Weighted clusters for the spin-1/2 J–Q model on the triangular lattice with third-neighbour bonds, J = (1, 0.5), Q = 5

Spins 1/2 sit on the infinite triangular lattice with third-neighbour bonds. Its 2D cell has one site (A), and A(1,0) is A shifted by (1,0) cells. Each cell's six bonds form two symmetry classes:
class 1, J₁ = 1: A–A(1,0), A–A(0,1), A–A(1,−1) (first neighbours, making a connected net)
class 2, J₂ = 0.5: A–A(2,0), A–A(0,2), A–A(2,−2) (third neighbours, making separate nets)
H = Σ J Sᵢ·Sⱼ − Q Σ R counts each bond once, with Q = 5 and ħ = 1. Each cell has a term R on the rings A–A(0,1)–A(1,0)–A(1,−1), A–A(0,1)–A(1,1)–A(1,0) and A–A(1,−1)–A(2,−1)–A(1,0). On a ring 1–2–3–4, R = Π₁₂Π₃₄ + Π₁₄Π₂₃, with the singlet projector Πᵢⱼ = 1/4 − Sᵢ·Sⱼ. Bound the ground-state energy per site, e.

Bounds are rounded outwards (lower ones down, upper ones up). Gaps and percentages come from the printed numbers.

Let c₁, c₂ be the means of ⟨S·S⟩ over each class and r that of ⟨R⟩ over the rings. Then e = 3c₁ + 1.5 c₂ − 15r. One bond has S·S = −3/4, 1/4 at total spin 0, 1, with levels −0.75, 0.25 in class 1; −0.375, 0.125 in class 2. R lies between 0 and 3/2. Term by term, e ≥ −3 × 0.75 − 3 × 0.375 − 3 × 7.5 = −25.8750.

Any state bounds e from above. These repeat a unit along the given cell vectors, perhaps with commuting or disjoint gates on top, so that interval arithmetic can evaluate them on the infinite lattice.
optimized unit | repeated by | e ≤
two unentangled spins | (1,0) (1,−2) | −4.875 + 10⁻⁶
one 16-site cluster | (3,2) (2,−4) | −7.3576
one 16-site cluster joined by three 4-site gates | (4,−4) (1,3) | −7.4921

For Anderson's cluster bound, spread one cell's total couplings, 3 for c₁, 1.5 for c₂ and −15 for r, over the matching terms in a cluster, to make an operator W. Averaged over its symmetry copies, ⟨W⟩ = e in the ground state, so e ≥ λ for its lowest eigenvalue λ. The weights can be tuned, and other terms added with weights that cancel over equivalent places, since neither changes that average. These are six of 50 clusters tried with tuned weights, each the best trade-off of bound and simplicity in its size range, except III, picked as a weaker contrast:
I, A with six of its twelve neighbours: A, A(1,0), A(−1,0), A(0,1), A(0,−1), A(1,−1), A(−1,1)
II, A with six of its twelve neighbours and two further sites: A, A(−1,0), A(1,0), A(0,−1), A(−1,1), A(0,1), A(1,−1), A(−1,−1), A(−2,1)
III, a class-1 triangle with three of its 21 neighbours and three further sites: A, A(1,0), A(0,1), A(1,1), A(1,−1), A(−1,1), A(−1,−1), A(3,−1), A(−1,3)
IV, a triangle with eight of its 22 neighbours: A, A(1,0), A(−1,0), A(0,1), A(0,−1), A(1,−1), A(−1,1), A(1,1), A(−1,−1), A(2,−1), A(−2,1)
V, A with six of its twelve neighbours and six further sites: A, A(1,0), A(−1,0), A(0,1), A(0,−1), A(1,−1), A(−1,1), A(1,1), A(−1,−1), A(2,−1), A(−2,1), A(1,−2), A(−1,2)
VI, a class-1 bond with twelve of its 18 neighbours and two further sites: A, A(1,0), A(0,1), A(1,−1), A(−1,0), A(2,0), A(0,−1), A(1,1), A(−1,1), A(2,−1), A(−1,3), A(2,−3), A(0,2), A(1,−2), A(−1,2), A(2,−2)

The table has certified lower bounds on e, with the number of free weights in brackets. The gap is from a row's best bound to the best trial state's energy, relative to 5.6171, that state's depth below the infinite-temperature energy −1.875.
cluster | sites | bonds by class | equal weights | tuned weights | added pair terms | added four-site terms | gap | seconds
I | 7 | 12+3 | −12.3990 | −9.8554 (1) | none free | none free | 42% | <0.1
II | 9 | 16+7 | −11.4431 | −9.4042 (15) | −9.3767 (21) | −9.0440 (158) | 28% | 3
III | 9 | 9+9 | −12.1484 | −11.9018 (2) | −11.3381 (3) | −11.1122 (6) | 64% | 0.2
IV | 11 | 20+11 | −10.1253 | −9.1827 (10) | −9.1236 (14) | −8.8902 (142) | 25% | 10
V | 13 | 24+15 | −9.1568 | −9.0091 (4) | −8.9608 (6) | −8.8032 (52) | 23% | 7
VI | 16 | 33+20 | −9.9739 | −8.8730 (20) | −8.7727 (35) | not run | 23% | 36
On VI, tuned weights close 44% of the gap from −9.9739 and added pair terms 4.0%. The 7 sites of I beat the 9 of III by 1.2568.

Number the sites of V from 1 to 13. Each row's terms share its weight evenly.
for | terms | equal weight | mean in a ground state of that W | tuned weight
c₁ | 1–2, 1–3, 1–4, 1–5, 1–6, 1–7 | 0.75 | −0.165 | 8.25
c₁ | 2–4, 2–6, 3–5, 3–7, 4–7, 5–6 | 0.75 | −0.324 | −2.45
c₁ | 2–8, 2–10, 3–9, 3–11, 4–8, 4–13, 5–9, 5–12, 6–10, 6–12, 7–11, 7–13 | 1.5 | −0.114 | −2.8
c₂ | 2–3, 4–5, 6–7 | 0.3 | −0.017 | 0.84
c₂ | 2–12, 2–13, 3–12, 3–13, 4–10, 4–11, 5–10, 5–11, 6–8, 6–9, 7–8, 7–9 | 1.2 | 0.001 | 0.66
r | 1–4–2–6, 3–5–6–1, 3–7–1–5, 3–7–4–1, 5–1–2–6, 7–1–2–4 | −7.5 | 0.715 | −7.93
r | 1–4–8–2, 1–6–10–2, 5–1–6–12, 7–13–4–1, 9–3–1–5, 11–3–1–7 | −7.5 | 0.433 | −7.07
Equal weights let r be 0.433 on 1–4–8–2 but 0.715 on the equivalent 1–4–2–6. Tuning gives these two terms the weights −1.2 and −1.3, and both means become 0.561 in a mixture of the tuned W's lowest states. For total Sᶻ = 1/2, 3/2, 5/2, 7/2, 9/2, W's lowest levels are −9.0091, −9.0091, −9.0088, −8.1559, −6.0583, and no other sector goes below the least of them. With these rounded weights, interval Cholesky factorization proves W ≥ −9.0091, so e ≥ −9.0091.

That optimum still tells apart operators that the lattice makes equivalent. Added terms equalize the set below.
added terms | mean beforehand | weight
S·S on 1–8, 1–9, 1–10, 1–11, 1–12, 1–13 | 0.090 | −2.35
S·S on 2–5, 2–7, 3–4, 3–6, 4–6, 5–7 | 0.123 | 2.57
S·S on 8–10, 8–13, 9–11, 9–12, 10–12, 11–13 | 0.133 | −0.22
The seven earlier weights are now 12.33, −1.57, −7.76, 1.41, 0.09, −6.64, −8.36. With this rounding, W ≥ −8.9614, so e ≥ −8.9614, a gain of 0.0477. The table's −8.9608 comes from a separate certificate, with the weights tuned to seven decimals.

The best lower bound is the table's entry for VI with added pair terms, whose certificate isn't printed. So −8.7727 ≤ e ≤ −7.4921, which is 2.6171 to 3.8977 below the unentangled state's −4.875. Diagonalizing 18 sites with periods (5,−3) (1,3) gives an uncertified −8.2594.
uncertified mean | optimum of cluster VI | best trial state | difference × coefficient in e
c₁ | −0.1883 | −0.1585 | 0.0894
c₂ | 0.0576 | 0.1199 | 0.0935
r | 0.5530 | 0.4798 | 1.0980
The last column adds up to 1.2809, which differs from cluster VI's gap of 1.2806 owing to rounding.

Retuning cluster V, without added terms, at other values of Q gives these bounds, beside its uncertified means:
Q | e ≥ | c₁ | c₂ | r
2 | −4.0010 | −0.20 | −0.06 | 0.55
3 | −5.6590 | −0.20 | −0.05 | 0.55
4 | −7.3291 | −0.20 | −0.02 | 0.56
6 | −10.6946 | −0.20 | 0.02 | 0.56
7 | −12.3837 | −0.20 | 0.03 | 0.56
9 | −15.7681 | −0.20 | 0.04 | 0.56
Used as a trial state at another Q, the original ground state has energy e + (−3r)(Q − 5), which can't be below that row's bound. Since e ≤ −7.4921, Q = 9 gives r ≤ (−15.7681 + 7.4921)/(−12) ≤ 0.690 and Q = 2 gives r ≥ (−4.0010 + 7.4921)/9 ≥ 0.387.